Seven quantum particles joined as a network of 12 bonds: bounds from springs

Seven distinguishable particles of mass 1 move in the three-dimensional continuum at zero total momentum. They are bonded along 12, 14, 15, 16, 23, 24, 25, 34, 35, 37, 45, 56, and H = Σpᵢ²/2mᵢ + Σ_bonds v(r), with ħ = 1. Bound the ground-state energy E for v = −1/r and v = r⁴.

Bounds are rounded outwards (lower ones down, upper ones up), and the constants in their formulas in the safe direction. Percentages come from the printed numbers.

If the kinetic energy is at least Σap², with each p conjugate to its bond, then E is at least the sum of the lowest levels e(a) of ap² + v. The naive split divides each particle's 1/2m equally among its bonds. Any springs kr²/2 on the bonds give a split that wastes nothing: if their ground state has ⟨r²⟩ = (3/2)D on a bond, then a = kD²/2 and p = Σₗ⟨rₗ·r⟩pₗ/⟨r²⟩ (optimized Hall–Post). In the tables D, a and e are rounded down in turn, and sums count each bond of a row. For k = 1 the normal modes' z = ω² solve (z − 5)(z⁵ − 19z⁴ + 134z³ − 426z² + 583z − 259) = 0, and are 0.835, 2.07, 4.33, 5, 5.67, 6.09, so Σω = ΣD ≈ 11.52.
bonds | naive a | D | a
12, 14 | 1/8 + 1/8 = 1/4 | 0.92003 | 0.42322
15 | 1/8 + 1/10 = 9/40 | 0.86393 | 0.37318
16 | 1/8 + 1/4 = 3/8 | 1.06378 | 0.56581
23, 34 | 1/8 + 1/8 = 1/4 | 0.93218 | 0.43447
24 | 1/8 + 1/8 = 1/4 | 0.89442 | 0.39999
25, 45 | 1/8 + 1/10 = 9/40 | 0.86754 | 0.37631
35 | 1/8 + 1/10 = 9/40 | 0.91002 | 0.41406
37 | 1/8 + 1/2 = 5/8 | 1.30310 | 0.84903
56 | 1/10 + 1/4 = 7/20 | 1.04523 | 0.54625

For v = −1/r, scaling gives e(a) = −0.25/a. The best springs obey k ∝ 1/D^(3/2), solved by iteration (0.06 s) and rounded.
bond | naive e | e at k = 1 | tuned k | D | a | e
12 (×2) | −1.0000 | −0.5908 | 0.88 | 0.9820 | 0.4243 | −0.5893
15 | −1.1112 | −0.6700 | 0.95 | 0.9337 | 0.4141 | −0.6038
16 | −0.6667 | −0.4419 | 0.52 | 1.3933 | 0.5047 | −0.4954
23 (×2) | −1.0000 | −0.5755 | 0.83 | 1.0225 | 0.4338 | −0.5764
24 | −1.0000 | −0.6251 | 0.95 | 0.9314 | 0.4120 | −0.6068
25 (×2) | −1.1112 | −0.6644 | 1 | 0.9023 | 0.4070 | −0.6143
35 | −1.1112 | −0.6038 | 0.86 | 0.9982 | 0.4284 | −0.5836
37 | −0.4000 | −0.2945 | 0.16 | 3.0512 | 0.7447 | −0.3358
56 | −0.7143 | −0.4577 | 0.54 | 1.3583 | 0.4981 | −0.5020
Summing over bonds gives E ≥ −11.2258 (naive), −6.7544 (k = 1) and −6.6874 (tuned k). Parabolas α + 0.163 kr²/2 that touch v lie above it, so envelope theory gives Σα + (3/2)Σω ≤ −8.9104 + 14.7110 × √0.163, and E ≤ −2.9710. A Gaussian with variances sD has ⟨H⟩ ≤ 3.6778/s − 9.1365/√s, so E ≤ −5.6742 at s = 0.648. Write it as exp(−ρ²/4s). Any function of this hyperradius ρ sees at most −0.81729∇² − 37.121/ρ in 18 dimensions, the operator that reproduces those terms, so E ≤ −5.8339.
Thus −6.6874 ≤ E ≤ −5.8339. Relative to the best upper bound, the three splits fall short by 92%, 16% and 15%, and the envelope misses by 49%. Tuning the springs closes 7% of the gap left at k = 1.

For v = r⁴, scaling gives e(a) ≥ 3.79967 a^(2/3). The best springs obey k ∝ D, solved by iteration (0.06 s) and rounded.
bond | naive e | e at k = 1 | tuned k | D | a | e
12 (×2) | 1.507 | 2.14185 | 0.79 | 1.03868 | 0.42614 | 2.15169
15 | 1.405 | 1.96950 | 0.74 | 0.97837 | 0.35416 | 1.90200
16 | 1.975 | 2.59931 | 0.88 | 1.15188 | 0.58380 | 2.65412
23 (×2) | 1.507 | 2.17964 | 0.8 | 1.04539 | 0.43713 | 2.18853
24 | 1.507 | 2.06274 | 0.77 | 1.01534 | 0.39690 | 2.05210
25 (×2) | 1.405 | 1.98050 | 0.75 | 0.98924 | 0.36697 | 1.94759
35 | 1.405 | 2.11083 | 0.78 | 1.02485 | 0.40962 | 2.09572
37 | 2.777 | 3.40691 | 1 | 1.31416 | 0.86350 | 3.44551
56 | 1.887 | 2.53906 | 0.86 | 1.13833 | 0.55719 | 2.57285
Summing over bonds gives E ≥ 19.794 (naive), 27.29233 (k = 1) and 27.29792 (tuned k). Parabolas α + 3.96 kr²/2 that touch v lie below it, so envelope theory gives Σα + (3/2)Σω ≥ −7.759 + 15.614 × √3.96, and E ≥ 23.312. A Gaussian with variances sD has ⟨H⟩ ≤ 3.9037/s + 205.34 s², so E ≤ 27.643 at s = 0.212. Functions of its hyperradius see at most −0.86749∇² + 0.57039 ρ⁴ in 18 dimensions, so E ≤ 27.552.
Thus 27.29792 ≤ E ≤ 27.552. Relative to the best upper bound, the three splits fall short by 28%, 0.94% and 0.92%, and the envelope misses by 15%. Tuning the springs closes 2% of the gap left at k = 1.